The Al–N midpoint density in AlN from density matrices under an energy cap

AlN has a bond of 1.67 Å, with z pointing from Al to N. Ĥ is the Coulomb Hamiltonian of 8 electrons (12 more are frozen) in 8 orbitals: 5σ² 2π⁴ 6σ² of Hartree–Fock (RHF) in cc-pVTZ, and the 4 virtual combinations closest to the STO-3G space. Its rounded integrals define a finite-basis problem, not the continuum one. Energies are in mEh, with totals counted from E(RHF) = −296.191 Eh. The Fock levels are 5σ −975 (84% on N), 2π −395 (88% on N), 6σ −372 (79% on Al), 7σ 59 (63% on N), 3π 288 (88% on Al) and 8σ 652 (68% on Al). Percentages are uncertified weights of orbitals on atoms and, below, of vectors in excitations i → a of the RHF determinant (only the largest are listed).

ψ is the lowest of 492 ¹A₁ states (in C₂v), and A is the Al–N midpoint density, the density of all electrons halfway between those nuclei (in a₀⁻³). Operators are projected on these states. Enclose ⟨A⟩ in ψ by semidefinite programs over the 352 elements of the one- and two-electron density matrices, given the electron number N, the spin S and an upper bound U on the energy. Bounds are rounded outwards. Widths are taken from the printed bounds; other table entries, intermediate steps and diagnostics use unrounded values.

The one-electron matrix of A has the rounded eigenvalues 0 (×7), 0.0868, and the frozen electrons add 0.0102. Filling the unrounded ones from either end with 4 pairs gives A₋ = 0.01 ≤ A ≤ A₊ = 0.184. Shell by shell, RHF gives 0.01020 (frozen electrons) + 2×0.03017 (5σ) + 2×0.00770 (6σ) ≈ 0.0859. Every state has ⟨O†O⟩ ≥ 0 for O ~ aa (D), a†a† (Q) and a†a (G), and ⟨O†O + OO†⟩ ≥ 0 for aaa (T1) and a†aa (T2). For O ~ a†a that keep its spin and spatial symmetry, the eigenstate ψ also obeys 8 Brillouin equations ⟨[Ĥ, O]⟩ = 0 (B) and, being the lowest, stability, ⟨[O†, [Ĥ, O]]⟩ ≥ 0 (St). So ⟨A⟩ lies between the extremes of A over all density matrices that pass these tests and have ⟨Ĥ⟩ ≤ U; no gap is needed. With U = −103.00, from full CI, verified dual solutions give these intervals, whose widths are in units of 0.0182, the distance from RHF's 0.0859 to the uncertified true 0.1041:
conditions | largest block | seconds | energy ≥ | ⟨A⟩ | width
D and occupations ≤ 2 | 16 | 0.10 | −2453 | [0.010, 0.184] | 9.6
DQ | 16 | 0.14 | −1206 | [0.022, 0.184] | 8.9
DQG | 24 | 0.27 | −123 | [0.082, 0.137] | 3.0
DQG + B | 24 | 0.29 | −123 | [0.093, 0.133] | 2.2
DQG + T1 + T2 | 160 | 7.2 | −104.3 | [0.098, 0.111] | 0.71
DQG + T1 + T2 + B | 160 | 6.2 | −104.3 | [0.1009, 0.1078] | 0.38

B removes 27% of the DQG width. It cannot raise the energy bound, since the relaxed set is closed under orbital rotations. T1 and T2 take the distance from that bound to U from 20 to 1.3, for which a square-root law predicts a width of 0.055×√(1.3/20) ≈ 0.014; it is 0.013. Keeping occupations between 0 and 2, DQG + B gives [0.088, 0.149] without D, [0.085, 0.159] without Q and [0.038, 0.179] without G.

On states of this N and S, with the squares O†O sorted by O's spin, the DQG certificates read, with rounded multipliers, A − 0.082 ⪰ 0.000608(U − Ĥ) + squares, whose mean in ψ includes 45% from singlet G, 25% from triplet G and 11% from singlet Q; and 0.137 − A ⪰ 0.000874(U − Ĥ) + squares, whose mean in ψ includes 46% from singlet G, 17% from singlet Q and 17% from triplet G. DQG's extreme one-electron density matrices (uncertified) differ most in:
element | of A | at the minimum | in ψ | at the maximum
7σ | 0.0442 | 0.131 | 0.213 | 0.782
6σ–7σ | 0.0184 | 0.040 | 0.233 | 0.311
2π (one orbital) | 0 | 1.941 | 1.937 | 1.676
5σ–7σ | 0.0365 | −0.099 | 0.051 | 0.119
The minimum has |⟨[Ĥ, O]⟩| = 210 for the rotation of 5σ into 7σ, and a violated doublet T2 condition, led by a†(6σ) a(6σ) a(7σ). The maximum has |⟨[Ĥ, O]⟩| = 94 for the rotation of 5σ into 7σ, and a violated doublet T2 condition, led by a†(6σ) a(7σ) a(6σ).

Looser caps give these intervals, beside the extremes over genuine states under the same cap:
cap U | all ¹A₁ states (uncertified) | DQG | DQG + B | DQG + B + St
none | – | [0.010, 0.184] | [0.010, 0.184] | [0.010, 0.184]
0 (RHF) | [0.052, 0.156] | [0.048, 0.176] | [0.072, 0.168] | [0.073, 0.168]
−92.6 (CISD) | [0.087, 0.121] | [0.076, 0.145] | [0.090, 0.140] | [0.090, 0.140]
−103.00 (full CI) | [0.10376, 0.10454] | [0.082, 0.137] | [0.093, 0.133] | [0.093, 0.133]

The RHF value, 0.08594, is first excluded by DQG + B, and DQG + T1 + T2 + B proves that correlation in this space raises ⟨A⟩ by 0.0149 to 0.0219 a₀⁻³.